Effective mass along ∇x from the ground state's density, in a tetragonal lattice with space group P4̄2c

In the infinite continuum, H = −∇² + (∇²√ρ)/√ρ has ground state √ρ, where

ρ = 1 − 0.15 C₁ − 0.1 C₂ + 0.7 C₃
C₁ = cos x + cos y
C₂ = cos x sin z − cos y sin z
C₃ = sin x sin y sin 2z

The coordinates are the phases of the reciprocal basis vectors, in which ∇² = ∂x² + ∂y² + 0.25∂z². For small k along ∇x the lowest band is φ|k|². Bound φ = m/m*, which is also a mean-field condensate's superfluid fraction at this density.

Bounds are rounded outwards (lower ones down, upper ones up). Percentages come from the printed numbers.

For periodic u, the state √ρ exp(iκ(x + u)) has energy κ²J, where J = ⟨ρ|∇(x + u)|²⟩ is a mean over the cell. The best u is exact to order κ², so φ = min J. Subdividing the cell proves 0.26 ≤ ρ ≤ 1.74, so φ ≥ 0.26. By Cauchy–Schwarz, any conserved current also gives a lower bound. A uniform one gives φ ≥ 1/⟨1/ρ⟩ ≥ 0.89, and straight streamlines (Leggett) the mean of each line's harmonic mean, φ ≥ 0.91. At fixed x, ρ averages to 1 − 0.15 cos x, so the best u(x) gives the harmonic mean of that, φ ≤ 0.989.

Any u has a residual r = ∇·ρ∇(x + u), and correcting it would lower J by exactly ⟨r (−∇·ρ∇)⁻¹ r⟩. Replacing ρ there by its extremes puts the minimum between J − R/0.26 and J − R/1.74, where R = ⟨r (−∇²)⁻¹ r⟩. These 21 waves are needed, with −∇²f = tf:

wave | t | mean square
f₁ = sin x | 1 | 1/2
f₂ = sin x sin z | 1.25 | 1/4
f₃ = cos x sin y sin 2z | 3 | 1/8
f₄ = sin y cos z | 1.25 | 1/4
f₅ = sin x cos y | 2 | 1/4
f₆ = sin y sin 2z | 2 | 1/4
f₇ = sin x cos y sin z | 2.25 | 1/8
f₈ = sin x cos y cos 2z | 3 | 1/8
f₉ = sin y cos 3z | 3.25 | 1/4
f₁₀ = sin 2x | 4 | 1/2
f₁₁ = sin 2x sin z | 4.25 | 1/4
f₁₂ = sin 2x cos 2z | 5 | 1/4
f₁₃ = cos 2x sin y cos z | 5.25 | 1/8
f₁₄ = cos x sin 2y cos z | 5.25 | 1/8
f₁₅ = cos 2x sin y sin 2z | 6 | 1/8
f₁₆ = cos x sin 2y sin 2z | 6 | 1/8
f₁₇ = cos 2x sin y cos 3z | 7.25 | 1/8
f₁₈ = cos x sin 2y cos 3z | 7.25 | 1/8
f₁₉ = sin 2x cos 2y | 8 | 1/4
f₂₀ = sin 2x cos 4z | 8 | 1/4
f₂₁ = sin 2x cos 2y cos 4z | 12 | 1/8

∇x·∇C₁ = −f₁, ∇x·∇C₂ = −f₂ and ∇x·∇C₃ = f₃. So u = 0 has r = 0.15 f₁ + 0.1 f₂ + 0.7 f₃ and R = 0.15²×(1/2)/1 + 0.1²×(1/4)/1.25 + 0.7²×(1/8)/3 ≈ 0.03367, giving 0.870 ≤ φ ≤ 0.981, which gains nothing from below. Next vary u in f₁, f₂ and f₃.

−∇·(C₁∇f₁) = f₅ + f₁₀
−∇·(C₂∇f₁) = −f₇ + f₁₁
−∇·(C₃∇f₁) = −f₁₅
−∇·(C₁∇f₂) = (5/4) f₇ + (9/8) f₁₁
−∇·(C₂∇f₂) = −(1/2) f₅ + (3/4) f₈ + (1/2) f₁₀ − (5/8) f₁₂
−∇·(C₃∇f₂) = −(1/16) f₄ − (3/16) f₉ − (7/16) f₁₃ + (11/16) f₁₇
−∇·(C₁∇f₃) = f₆ + 2 f₁₅ + 2 f₁₆
−∇·(C₂∇f₃) = (3/8) f₄ − (5/8) f₉ + (7/8) f₁₃ − (7/8) f₁₄ − (9/8) f₁₇ + (9/8) f₁₈
−∇·(C₃∇f₃) = (1/4) f₁₀ − (1/2) f₁₉ − (1/2) f₂₀ + (3/4) f₂₁

With coefficients c₁, c₂ and c₃, J = 1 − 0.15 c₁ − 0.05 c₂ − 0.175 c₃ + 0.5 c₁² + 0.3125 c₂² + 0.375 c₃². Near its minimum, u = 0.15 f₁ + 0.08 f₂ + 0.23 f₃ has J ≈ 0.96634 and
r = 0.01 f₃ + 0.012125 f₄ + 0.0185 f₅ + 0.0345 f₆ + 0.006 f₈ − 0.003875 f₉ − 0.01375 f₁₀ + 0.0285 f₁₁ − 0.005 f₁₂ + 0.044625 f₁₃ − 0.020125 f₁₄ + 0.174 f₁₅ + 0.069 f₁₆ − 0.064375 f₁₇ + 0.025875 f₁₈ + 0.0805 f₁₉ + 0.0805 f₂₀ − 0.12075 f₂₁.
Then R ≈ 0.001727 (its largest parts being 37% from f₁₅, 12% from f₁₉ and 12% from f₂₀), so 0.9596 ≤ φ ≤ 0.9654. The best u has the symmetry of ∇x·∇ρ, and all such waves up to a cutoff give:

symmetrized waves in u | J ≤ | φ ≥ | φ ≤ | width/(1 − φ) | time
10 with t ≤ 3 | 0.9662 | 0.9600 | 0.9653 | 15% | 1 ms
23 with t ≤ 5 | 0.9661 | 0.9603 | 0.9652 | 14% | 1 ms
55 with t ≤ 9 | 0.96462 | 0.96364 | 0.96447 | 2.3% | 5 ms
123 with t ≤ 15.25 | 0.96436 | 0.96417 | 0.96433 | 0.45% | 2 ms
280 with t ≤ 26 | 0.964298 | 0.964278 | 0.964295 | 0.048% | 14 ms
399 with t ≤ 33.25 | 0.9642927 | 0.9642869 | 0.9642919 | 0.014% | 15 ms

So 1.0370303 ≤ m*/m ≤ 1.0370358. Second order in ρ − 1 gives 1 − 0.03367, which is provably too high, by about 5.7% of 1 − φ. Along ∇z, φ lies in [0.9773, 0.9774], so that direction is lighter.

Changing the modulation gives:

ρ | second order | certified φ
1 − 0.075 C₁ − 0.05 C₂ + 0.35 C₃ | 0.9916 | [0.9914, 0.9915]
1 − 0.1 C₂ + 0.7 C₃ | 0.9776 | [0.9765, 0.9766]
1 − 0.15 C₁ + 0.7 C₃ | 0.9683 | [0.9665, 0.9666]
1 − 0.15 C₁ − 0.1 C₂ | 0.9868 | [0.9865, 0.9866]